Landau levels with both Rashba and Dresselhaus coupling

An electron in the continuum plane has H = ½π² + (σ_xπ_y − σ_yπ_x) + 0.3(σ_xπ_x − σ_yπ_y) − 0.05σ_z, with π = p + 0.25(−y, x) for a field B = 0.5, Pauli matrices σ and ħ = m = e = 1. With n the Landau index, the parity (−1)ⁿσ_z is conserved. Enclose E, the lowest Landau level of parity +1.

Bounds, including intermediate ones, are rounded outwards (lower ones down, upper ones up). Relative gaps and percentages come from the printed numbers.

The state (n, σ_z) has energy ½(n + ½) − 0.05σ_z. The Rashba term joins (n, ↑) to (n + 1, ↓), with the squared element 2·0.5·1²(n + 1) = (n + 1). The Dresselhaus term joins (n, ↓) to (n + 1, ↑), with 0.09(n + 1). The sector is a chain with energies aᵢ and bonds bᵢ from i to i + 1:
i | n, spin | aᵢ | bᵢ²
0 | 0, ↑ | 0.2 | 1
1 | 1, ↓ | 0.8 | 0.18
2 | 2, ↑ | 1.2 | 3
3 | 3, ↓ | 1.8 | 0.36
4 | 4, ↑ | 2.2 | 5
5 | 5, ↓ | 2.8 | 0.54
6 | 6, ↑ | 3.2 | 7
7 | 7, ↓ | 3.8 | 0.72
8 | 8, ↑ | 4.2 | 9
9 | 9, ↓ | 4.8 | 0.9
10 | 10, ↑ | 5.2 | 11
11 | 11, ↓ | 5.8 | 1.08

Completing the square on the lowering operator leaves 0.25 − 0.05 − 2 = −1.8 for ↑ and 0.25 + 0.05 − 0.18 = 0.12 for ↓, so H ≥ −1.8.

Cutting the chain gives upper bounds. For lower bounds, Cauchy–Schwarz trades each bond b of the tail for shifts −w and −b²/w of its two sites. If the tail then stays above ε, there are at most as many levels below ε as negative pivots dᵢ = aᵢ − ε − bᵢ²/dᵢ₊₁.

Keep 5 sites, with w alternating between 2 and 0.29 from b₄ on. Site 5 becomes 2.8 − 0.29 − 5/2 ≥ 0.010, and site 6 becomes 3.2 − 2 − 0.54/0.29 ≥ −0.663. Every two sites these rise by 0 and 0.38. At ε = −0.699:
  d₄ = 2.899 − 2 ≈ 0.899
  d₃ = 2.499 − 0.36/0.899 ≈ 2.098555
  d₂ = 1.899 − 3/2.098555 ≈ 0.46944
  d₁ = 1.499 − 0.18/0.46944 ≈ 1.1156
  d₀ = 0.899 − 1/1.1156 ≈ 0.0026
With no negative pivots, E ≥ −0.699. The plain cut at ε = −0.665 has
  d₄ = 2.865
  d₃ = 2.465 − 0.36/2.865 ≈ 2.33935
  d₂ = 1.865 − 3/2.33935 ≈ 0.58259
  d₁ = 1.465 − 0.18/0.58259 ≈ 1.156035
  d₀ = 0.865 − 1/1.156035 ≈ −0.000026
With one negative pivot, E ≤ −0.665.

Keep 10 sites, with w alternating between 0.24 and 2 from b₉ on. Site 10 becomes 5.2 − 2 − 0.9/0.24 ≥ −0.5500000, and site 11 becomes 5.8 − 0.24 − 11/2 ≥ 0.0600000. Every two sites these rise by 0.25 and 0. At ε = −0.6801794:
  d₉ = 5.4801794 − 0.24 ≈ 5.24
  d₈ = 4.8801794 − 9/5.24 ≈ 3.163
  d₇ = 4.4801794 − 0.72/3.163 ≈ 4.2525
  d₆ = 3.8801794 − 7/4.2525 ≈ 2.2341
  d₅ = 3.4801794 − 0.54/2.2341 ≈ 3.238471
  d₄ = 2.8801794 − 5/3.238471 ≈ 1.336241
  d₃ = 2.4801794 − 0.36/1.336241 ≈ 2.21076692
  d₂ = 1.8801794 − 3/2.21076692 ≈ 0.52318424
  d₁ = 1.4801794 − 0.18/0.52318424 ≈ 1.13613234
  d₀ = 0.8801794 − 1/1.13613234 ≈ 0.00000025
With no negative pivots, E ≥ −0.6801794. The plain cut at ε = −0.6801768 has
  d₉ = 5.4801768
  d₈ = 4.8801768 − 9/5.4801768 ≈ 3.2378940182
  d₇ = 4.4801768 − 0.72/3.2378940182 ≈ 4.25781004063
  d₆ = 3.8801768 − 7/4.25781004063 ≈ 2.23613915313
  d₅ = 3.4801768 − 0.54/2.23613915313 ≈ 3.23868914515
  d₄ = 2.8801768 − 5/3.23868914515 ≈ 1.3363423114
  d₃ = 2.4801768 − 0.36/1.3363423114 ≈ 2.2107847461
  d₂ = 1.8801768 − 3/2.2107847461 ≈ 0.5231925865
  d₁ = 1.4801768 − 0.18/0.5231925865 ≈ 1.1361352278
  d₀ = 0.8801768 − 1/1.1361352278 ≈ −0.00000012
With one negative pivot, E ≤ −0.6801768.

In exact arithmetic, with gaps relative to the cyclotron energy 0.5:
sites | first w | lower | upper | relative gap | seconds
1 | 2 | −1.9 | 0.3 | 4.4 | 0.03
2 | 0.95 | −1.00 | −0.54 | 0.92 | 0.04
3 | 2 | −0.99 | −0.58 | 0.82 | 0.04
4 | 0.41 | −0.700 | −0.654 | 0.092 | 0.04
5 | 2 | −0.699 | −0.665 | 0.068 | 0.03
6 | 0.29 | −0.6808 | −0.6778 | 0.0060 | 0.04
8 | 0.25 | −0.68019 | −0.68008 | 2.2e-4 | 0.04
10 | 0.24 | −0.6801794 | −0.6801768 | 5.2e-6 | 0.04
12 | 0.23 | −0.680179072 | −0.680179035 | 7.4e-8 | 0.04

The eigenstate's weights on sites 0 to 9 are about 0.3711, 0.2875, 0.1891, 0.1160, 0.0234, 0.0111, 0.0012, 4.7e-4, 3.3e-5 and 1.1e-5 (uncertified). They give ⟨σ_z⟩ ≈ 0.170. Second-order perturbation theory from site 0 gives 0.2 − 1/0.6 ≈ −1.467, which is below the best lower bound by 157% of 0.5.

The first three levels of each parity:
parity | level | lower | upper
+1 | 1 | −0.68018 | −0.68017
+1 | 2 | −0.33989 | −0.33988
+1 | 3 | 0.13497 | 0.13498
−1 | 1 | −0.63556 | −0.63555
−1 | 2 | −0.15498 | −0.15497
−1 | 3 | 0.33016 | 0.33017
The ground level has parity +1, and the first gap lies between 0.04461 and 0.04463, against 0.1 without spin–orbit coupling.